Ground-state bootstrap of a loop of three Josephson junctions

Superconducting islands 1 and 2 and the ground, 0, are joined by the junctions 1–0, 1–2 (area 0.5, flux phase π/2) and 2–0. A junction of the default area, 1, has capacitance C and Josephson energy 0.5, in units of e²/2C. H = 4nᵀc⁻¹n + V, where c is the capacitance matrix in units of C, nⱼ = −i ∂/∂φⱼ counts Cooper pairs, with no cut-off, and
  V = −0.5 cos φ₁ − 0.5 cos φ₂ + 0.25 sin(φ₁ − φ₂).
Bound the ground energy E₀ on both sides.

Bounds, including derived ones, are rounded outwards (lower ones down, upper ones up). Gaps and growth factors come from the printed numbers, and keep two significant digits.

Here c = [1.5, −0.5; −0.5, 1.5], so the charging energy is 3n₁² + 2n₁n₂ + 3n₂². The ground state is invariant under (φ₁, φ₂) → (−φ₂, −φ₁). For an angle θ, write i[H, θ] = 2κm with [θ, m] = i, and V′ = i[m, V]. The stationarity of m sin tθ is the recursion 2κt⟨m cos tθ m⟩ = ⟨V′ sin tθ⟩ − ½κt³⟨cos tθ⟩. For instance, at t = 1:
  θ = φ₁: κ = 3, m = (3n₁ + n₂)/3, V′ = (3 sin φ₁ + sin φ₂ + cos(φ₁ − φ₂))/6
    ⟨m cos θ m⟩ = (3 − 18⟨cos φ₁⟩ + ⟨sin φ₂⟩ − 3⟨cos 2φ₁⟩ − ⟨cos(φ₁ + φ₂)⟩ + ⟨cos(φ₁ − φ₂)⟩ + ⟨sin(2φ₁ − φ₂)⟩)/72
  θ = φ₁ − φ₂: κ = 4, m = 0.5n₁ − 0.5n₂, V′ = 0.25 sin φ₁ − 0.25 sin φ₂ + 0.25 cos(φ₁ − φ₂)
    ⟨m cos θ m⟩ = (⟨cos φ₁⟩ + ⟨cos φ₂⟩ − 16⟨cos(φ₁ − φ₂)⟩ − ⟨cos(2φ₁ − φ₂)⟩ − ⟨cos(φ₁ − 2φ₂)⟩ + ⟨sin(2φ₁ − 2φ₂)⟩)/64

For a real periodic F, H is the local energy ε = (H exp F)/exp F plus a positive form in the operators ∂ⱼ − ∂ⱼF. Take
  F = 0.15 cos φ₁ + 0.15 cos φ₂ − 0.06 sin(φ₁ − φ₂)
  ∂₁F = −0.15 sin φ₁ − 0.06 cos(φ₁ − φ₂)
  ∂₂F = −0.15 sin φ₂ + 0.06 cos(φ₁ − φ₂)
  ε = −0.0747 − 0.05 cos φ₁ + 0.018 sin φ₁ − 0.05 cos φ₂ − 0.018 sin φ₂ + 0.03375 cos 2φ₁ + 0.0225 cos(φ₁ + φ₂) − 0.0225 cos(φ₁ − φ₂) + 0.01 sin(φ₁ − φ₂) + 0.03375 cos 2φ₂ − 0.018 sin(2φ₁ − φ₂) − 0.018 sin(φ₁ − 2φ₂) − 0.0072 cos(2φ₁ − 2φ₂)
A sum of squares proves ε ≥ −0.21, so E₀ ≥ −0.21.

At level L, an operator O combines products of up to L of V's exponentials, and of up to L − 1 with one nⱼ. Every state has ⟨O†O⟩ ≥ 0, and the ground state is stationary and has ⟨O†[H, O]⟩ ≥ 0 too. The least and greatest ⟨H⟩ that they allow bound E₀, by exactly checked semidefinite duals. The gap is from the lower bound to the best trial energy, relative to the energy gained from V, −E₀ ≈ 0.0904.

L | operators | lower, from ⟨O†O⟩ alone | lower | upper | gap | seconds
1 | 9 | −0.1662 | −0.1004 | none | 0.11 | 0.07
2 | 33 | −0.09098 | −0.0904458 | 1.1082 | 3.1×10⁻⁵ | 0.4
3 | 75 | −0.0904450 | −0.0904430107 | 1.0383 | 1.1×10⁻⁹ | 6

Trial states give E₀ ≤ −0.0828 (a product state) and E₀ ≤ −0.0904430106 (all |nⱼ| ≤ 15). The bootstrap's upper bound can't pass about 0.71, the ground energy with n shifted by (0.5, 0.5), whose commutators are the same. With constraints left out at level 2:

restriction | lower | distance from the best trial energy grows by
no exponential multiplies an nⱼ | −0.09129 | ×300
only multiples of one term's angle | −0.090471 | ×10
⟨O†[H, O]⟩ ≥ 0 only at level 1, stationarity kept | −0.09089 | ×160
no product of two exponentials | −0.0915 | ×380
no new operator uses φ₁ or φ₂ | −0.0971 | ×2400

The constraints bound other means too. The last two columns are uncertified.

mean of | certified at level 2, with ⟨H⟩ ≤ the trial energy | an optimum of ⟨O†O⟩ ≥ 0 at level 1 | product state
cos φ₁ | [0.16346, 0.16373] | 0.28 | 0.16
sin(φ₁ − φ₂) | [−0.06381, −0.06352] | −0.12 | −0.0044
n₁² | [0.01552, 0.01557] | 0.025 | 0.014
n₁n₂ | [−0.002110, −0.002091] | −0.0036 | 0 within 10⁻⁴
cos(φ₁ − φ₂) | [0.03276, 0.03308] | 0.10 | 0.027

O = −cos φ₁ − sin φ₁ + cos φ₂ − sin φ₂ has zero mean, ⟨O[H, O]⟩ ≤ 6.187 and ⟨O²⟩ ≥ 2.076, so E₁ − E₀ ≤ 2.981 (diagonalization gives 2.889). With a flux phase of 0 on junction 1–2 instead, level 2 and a trial state put E₀ in [−0.09866, −0.09865], lower by at least 0.00820. With a flux phase of π on junction 1–2 instead, level 2 and a trial state put E₀ in [−0.08217, −0.08216], higher by at least 0.00827. Second-order perturbation theory gives −0.091146, which is provably too low.